Limits on short-range order in an alloy on the sodalite net

The infinite sodalite net has sites (2,1,0), (1,2,0), (2,0,1), (0,2,1), (1,0,2), (0,1,2), repeated with periods (2,2,2), (2,−2,2) and (−2,2,2), with metric R² = x² + y² + z². A fraction θ of the sites hold solute atoms (n = 1), and the rest host atoms (n = 0). Each symmetry class of pairs has a mean P = ⟨nᵢnⱼ⟩ and a Warren–Cowley parameter α = (P − θ²)/(θ − θ²).

class | R² | example | pairs per site
1 | 2 | (2,1,0) to (1,2,0) | 2
2 | 4 | (2,−1,0) to (2,1,0) | 1
3 | 6 | (1,2,0) to (2,0,1) | 4
4 | 8 | (2,1,0) to (0,1,2) | 2

Bound α₄ from both sides, over all arrangements with (θ, α₁, α₂, α₃) = (1/4, 0, 0.1, 0.4), (1/4, 0.3, −0.3, 0.15), (1/5, −0.25, 0.5, −0.2), (1/4, −0.25, 0.4, 0.6) or (1/3, −0.5, 0.25, 0).

An inequality that holds in every state of a small cluster can be averaged over all the cluster's symmetry images. That makes it a linear constraint on the moments (θ, P₁, P₂, P₃, P₄) in any configuration, periodic or not. Below, a, b, c, … are the values on a cluster's sites, in order, and brackets give the classes of their pairs. Coexisting domains of periodic structures attain any weighted mean of their moments.

For (1/4, 0, 0.1, 0.4), P = (1 + 3α)/16.
Trivially P₁ ≥ 0, so α₁ ≥ −1/3. Let I be the pure host, with moments (0, 0, 0, 0, 0). Let II be solute atoms only at (0,1,−2), (0,3,−2), (2,0,−1), (2,4,−1), (1,−2,0), (3,−2,0), (1,2,0), (2,0,1), (2,4,1), (0,1,2), (0,3,2), (0,−2,3), (2,−1,4), (1,2,4), (3,2,4), (2,5,4), (0,−2,5), with periods (4,0,0), (0,8,0), (0,0,8) (48-site cell, space group P-4m2), with moments (17/48, 0, 5/24, 5/24, 0). The mixture (5/17) I + (12/17) II attains it.
On the pair a (2,1,0), b (1,2,0) [in class 1], L₁ = ⟨b(1−a)⟩ = θ − P₁ ≥ 0.
P₁ = θ − L₁ ≤ 1/4, so α₁ ≤ 1. Let III be the pure solute, with moments (1, 1, 1, 1, 1). The mixture (3/4) I + (1/4) III attains it.

Now fix α₁ = 0, so that P₁ = 1/16.
Trivially P₂ ≥ 0, so α₂ ≥ −1/3. Let IV be solute atoms only at (2,0,−1), (0,2,−1), (5,2,0), (2,5,0), (1,0,2), (0,1,2), with periods (2,2,2), (−2,6,−2), (−2,−2,6) (24-site cell, space group R3m), with moments (1/4, 1/16, 0, 0, 1/16). Pure IV attains it.
On (2,−1,0), (2,1,0) [in class 2], L₂ = ⟨b(1−a)⟩ = θ − P₂ ≥ 0.
P₂ = θ − L₂ ≤ 1/4, so α₂ ≤ 1. Let V be solute atoms only at (1,2,0), (3,2,0), (2,0,1), (0,1,2), (0,3,2), (2,0,3), with periods (4,0,0), (0,4,0), (0,0,4) (12-site cell, space group Pm-3n), with moments (1/2, 0, 1/2, 1/2, 0). The mixture (9/16) I + (3/8) V + (1/16) III attains it.

Now fix α₂ = 0.1, so that P₁ = 1/16 and P₂ = 13/160.
Trivially P₃ ≥ 0, so α₃ ≥ −1/3. Let VI be solute atoms only at (0,−2,−1), (−1,−2,0), (1,−2,0), (0,−2,1), (0,2,1), (0,1,2), (0,3,2), (0,2,3), with periods (4,0,−4), (0,4,−4), (4,4,4) (36-site cell, space group C2/c), with moments (2/9, 1/9, 1/9, 0, 0). Let VII be solute atoms only where x ≡ 1 mod 2 (6-site cell, space group I4/mmm), with moments (1/3, 0, 1/3, 0, 1/3). The mixture (13/480) I + (39/160) VI + (17/30) IV + (13/80) VII attains it.
On the triangle a (2,−1,0), b (2,1,0), c (1,0,2) [ab in class 2; ac, bc in 3], the integer N = a+b−c has ⟨N⟩ = θ and ⟨N²⟩ = 3θ + 2P₂ − 4P₃, so N(N−1) ≥ 0 gives L₃ = θ + P₂ − 2P₃ ≥ 0.
P₃ = (θ + P₂ − L₃)/2 ≤ 53/320, so α₃ ≤ 11/20. Let VIII be solute atoms only at (1,2,0), (2,0,1), (0,1,2), with periods (4,0,0), (0,4,0), (0,0,4) (12-site cell, space group R32), with moments (1/4, 0, 0, 1/8, 0). Let IX be solute atoms only at (1,2,0), (0,2,1), (0,1,2), with periods (2,2,2), (2,−2,2), (−2,2,2) (6-site cell, space group R32), with moments (1/2, 1/4, 0, 1/4, 0). The mixture (33/80) I + (7/40) VIII + (13/80) V + (1/4) IX attains it.

Now fix α₃ = 0.4, so that P₁ = 1/16, P₂ = 13/160 and P₃ = 11/80.
Trivially P₄ ≥ 0, so α₄ ≥ −1/3. Let X be solute atoms only where y ≡ 0 mod 4 (12-site cell, space group P4/mmm), with moments (1/3, 1/6, 1/3, 0, 0). The mixture (2/5) I + (1/80) X + (23/70) II + (29/1680) V + (29/120) IX attains it.
On (2,1,0), (2,0,1), (0,2,1) [ab in 1; ac in 3; bc in 4], (a+b−c)(a+b−c−1) ≥ 0 gives L₄ = θ + P₁ − P₃ − P₄ ≥ 0.
P₄ = θ + P₁ − P₃ − L₄ ≤ 7/40, so α₄ ≤ 3/5. Let XI be solute atoms only where y ≡ 1 mod 4 (12-site cell, space group P4/nmm), with moments (1/6, 0, 0, 0, 1/6). Let XII be solute atoms only where x − y + z ≡ 1 mod 4 (12-site cell, space group R-3m), with moments (1/2, 1/4, 0, 1/4, 1/2). The mixture (51/160) I + (21/80) XI + (3/160) VII + (3/20) V + (1/4) XII attains it. These bounds on α₄ span 70% of a lone pair's range, −1/3 to 1.

For (1/4, 0.3, −0.3, 0.15), P = (1 + 3α)/16, so P₁ = 19/160, P₂ = 1/160 and P₃ = 29/320.
Trivially P₄ ≥ 0, so α₄ ≥ −1/3. Let XIII be solute atoms only at (6,1,0), (5,2,0), (6,0,1), (0,2,1), (1,0,2), (0,3,2), with periods (2,2,2), (2,−2,2), (−6,2,6) (18-site cell, space group F222), with moments (1/3, 1/6, 0, 1/9, 0). The mixture (441/1600) I + (3/400) VIII + (1017/1600) XIII + (3/100) II + (41/800) IX attains it.
On a (2,1,0), b (1,2,0), c (2,0,1), d (0,2,1), e (1,0,2) [ab, ac, bd, ce in 1; ad, ae, bc, de in 3; be, cd in 4], N = a−b−c+d+e has ⟨N⟩ = θ and ⟨N²⟩ = 5θ − 8P₁ + 8P₃ − 4P₄, so N(N−1) ≥ 0 gives L₅ = θ − 2P₁ + 2P₃ − P₄ ≥ 0.
P₄ = θ − 2P₁ + 2P₃ − L₅ ≤ 31/160, so α₄ ≤ 7/10. Let XIV be solute atoms only where x + y + z ≡ 0 mod 3 (18-site cell, space group P-3m1), with moments (1/3, 1/6, 0, 1/12, 1/6). The mixture (57/160) I + (3/80) XI + (3/160) VII + (27/80) XIV + (1/4) XII attains it. These bounds on α₄ span 78% of a lone pair's range, −1/3 to 1.

For (1/5, −0.25, 0.5, −0.2), P = (1 + 4α)/25, so P₁ = 0, P₂ = 3/25 and P₃ = 1/125.
On the regular hexagon a (2,1,0), b (1,2,0), c (2,0,1), d (0,2,1), e (1,0,2), f (0,1,2) [ab, ac, bd, ce, df, ef in 1; ad, ae, bc, bf, cf, de in 3; af, be, cd in 4], N = a+b+c+d+e+f has ⟨N⟩ = 6θ and ⟨N²⟩ = 6θ + 12P₁ + 12P₃ + 6P₄, so (N−1)(N−2) ≥ 0 gives L₆ = 1 − 6θ + 6P₁ + 6P₃ + 3P₄ ≥ 0.
P₄ = (6θ + L₆ − 1 − 6P₁ − 6P₃)/3 ≥ 19/375, so α₄ ≥ 1/15. Let XV be solute atoms only at (0,1,2), with periods (2,2,2), (2,−2,2), (−2,2,2) (6-site cell, space group I-4m2), with moments (1/6, 0, 0, 0, 0). Let XVI be solute atoms only at (0,1,2), (0,3,2), with periods (4,0,0), (0,4,0), (0,0,4) (12-site cell, space group P4₂/mmc), with moments (1/6, 0, 1/6, 0, 0). Let XVII be solute atoms only at (0,1,−2), (0,3,−2), (0,−2,−1), (2,−1,0), (1,2,0), (3,2,0), (2,5,0), (0,−2,1), (0,1,2), (0,3,2), (2,0,3), (2,4,3), (1,−2,4), (3,−2,4), (2,0,5), (2,4,5), with periods (4,0,0), (0,8,0), (0,0,8) (48-site cell, space group P4₂/mmc), with moments (1/3, 0, 5/24, 1/6, 0). The mixture (111/250) XV + (89/250) XVI + (6/125) XVII + (19/125) VII attains it.
P₄ = θ + P₁ − P₃ − L₄ ≤ 24/125, so α₄ ≤ 19/20. The mixture (21/125) I + (12/25) XI + (42/125) VII + (2/125) V attains it. These bounds on α₄ span 71% of a lone pair's range, −1/4 to 1. They rule out α₄ = 0.

For (1/4, −0.25, 0.4, 0.6), P = (1 + 3α)/16, so P₁ = 1/64, P₂ = 11/80 and P₃ = 7/40.
Trivially P₄ ≥ 0, so α₄ ≥ −1/3. The mixture (27/80) I + (7/40) VIII + (9/35) II + (47/280) V + (1/16) IX attains it.
On a (1,0,−2), b (0,1,−2), c (2,0,−1), d (0,2,−1), e (1,−2,0), f (2,−1,0), g (−2,1,0), k (2,1,0), l (−1,2,0), m (1,2,0), o (0,−2,1), p (−2,0,1), r (2,0,1), s (0,2,1), t (0,−1,2), u (−1,0,2), v (1,0,2), w (0,1,2), add these lines, whose means follow the arrows:
  3(k + m + r + s + v + w) + a + b + c + d + e + f + g + l + o + p + t + u → 30θ
  3(kr + ms + vw) + 2(ac + bd + cf + dl + ef + gl + km + ot + pu + rv + sw + tu) + ab + ck + dm + eo + fr + gp + ls + tv + uw → 42P₁
  2(cr + ds + fk + lm + tw + uv) → 12P₂
  −(af + bl + ce + dg + ou + pt) − 2(ak + bm + cm + dk + er + fv + gs + ks + kv + lw + mr + mw + ov + pw + rt + rw + su + sv) → −42P₃
  −(ae + bg + op) − 2(am + bk + cd + ev + ft + gw + lu + or + ps) − 3(kw + mv + rs) → −30P₄
  ag + ao + be + bp + ep + go − (cl + ct + df + du + fu + lt) → 0, in a further class 7, with R² = 14
Over 2¹⁸ states the least sum is 0, so L₇ = 5θ + 7P₁ + 2P₂ − 7P₃ − 5P₄ ≥ 0.
P₄ = (5θ + 7P₁ + 2P₂ − 7P₃ − L₇)/5 ≤ 131/1600, so α₄ ≤ 31/300. Let XVIII be solute atoms only at (2,0,−1), (0,2,−1), (−2,1,0), (3,2,0), (3,0,2), (0,1,2), with periods (0,4,0), (4,0,4), (4,0,−4) (24-site cell, space group P2/c), with moments (1/4, 0, 0, 1/12, 1/8). The mixture (49/160) I + (3/32) XI + (21/80) XVIII + (11/40) V + (1/16) XII only reaches 11/120. These bounds on α₄ span 33% of a lone pair's range, −1/3 to 1.

For (1/3, −0.5, 0.25, 0), P = (1 + 2α)/9, so P₁ = 0, P₂ = 1/6 and P₃ = 1/9.
P₄ = (6θ + L₆ − 1 − 6P₁ − 6P₃)/3 ≥ 1/9, so α₄ ≥ 0. Let XIX be solute atoms only where 3x + z ≡ 1, 7 mod 8 (12-site cell, space group Cmce), with moments (1/3, 0, 1/6, 1/12, 1/6). Let XX be solute atoms only at (0,1,−2), (0,−2,−1), (−2,0,−1), (2,−1,0), (1,2,0), (3,2,0), (−2,0,1), (0,−1,2), (3,0,2), (0,1,2), (1,2,4), (2,0,5), with periods (4,0,−4), (0,4,−4), (4,4,4) (36-site cell, space group P3₂21), with moments (1/3, 0, 1/6, 1/8, 1/12). The mixture (1/3) XIX + (2/3) XX attains it.
On a (2,0,−1), b (0,2,−1), c (2,−1,0), d (2,1,0), e (−1,2,0), f (1,2,0), g (3,2,0), k (2,3,0), l (2,0,1), m (0,2,1), o (0,−1,2), p (−1,0,2), r (1,0,2), s (3,0,2), t (0,1,2), u (0,3,2), v (2,0,3), w (0,2,3), add:
  −6(a + b + c + e + g + k + o + p + s + u + v + w) − 10(d + f + l + m + r + t) → −132θ
  13(df + dl + fm + lr + mt + rt) + 12(ad + bf + cl + dg + em + fk + ls + mu + or + pt + rv + tw) + 9(ac + be + gk + op + sv + uw) → 276P₁
  6(al + bm + cd + dk + ef + fg + lv + mw + ot + pr + rs + tu) → 72P₂
  6(ag + bk + cs + eu + ov + pw) − 4(dm + dr + fl + ft + lt + mr) → 12P₃
  −6(ab + co + ep + gs + ku + vw) − 10(dt + fr + lm) → −66P₄
Over 2¹⁸ states the least sum is −42, so L₈ = 7 − 22θ + 46P₁ + 12P₂ + 2P₃ − 11P₄ ≥ 0.
P₄ = (7 − 22θ + 46P₁ + 12P₂ + 2P₃ − L₈)/11 ≤ 17/99, so α₄ ≤ 3/11. Let XXI be solute atoms only at (1,0,−2), (3,0,−2), (0,2,−1), (1,−2,0), (3,−2,0), (2,1,0), (0,1,2), (2,0,3), with periods (4,0,0), (0,4,4), (0,4,−4) (24-site cell, space group Pbcm), with moments (1/3, 0, 1/6, 1/8, 1/6). The mixture (1/3) XIX + (2/3) XXI only reaches 1/4. These bounds on α₄ span 18% of a lone pair's range, −1/2 to 1.

The searches whose results were kept took 3 s.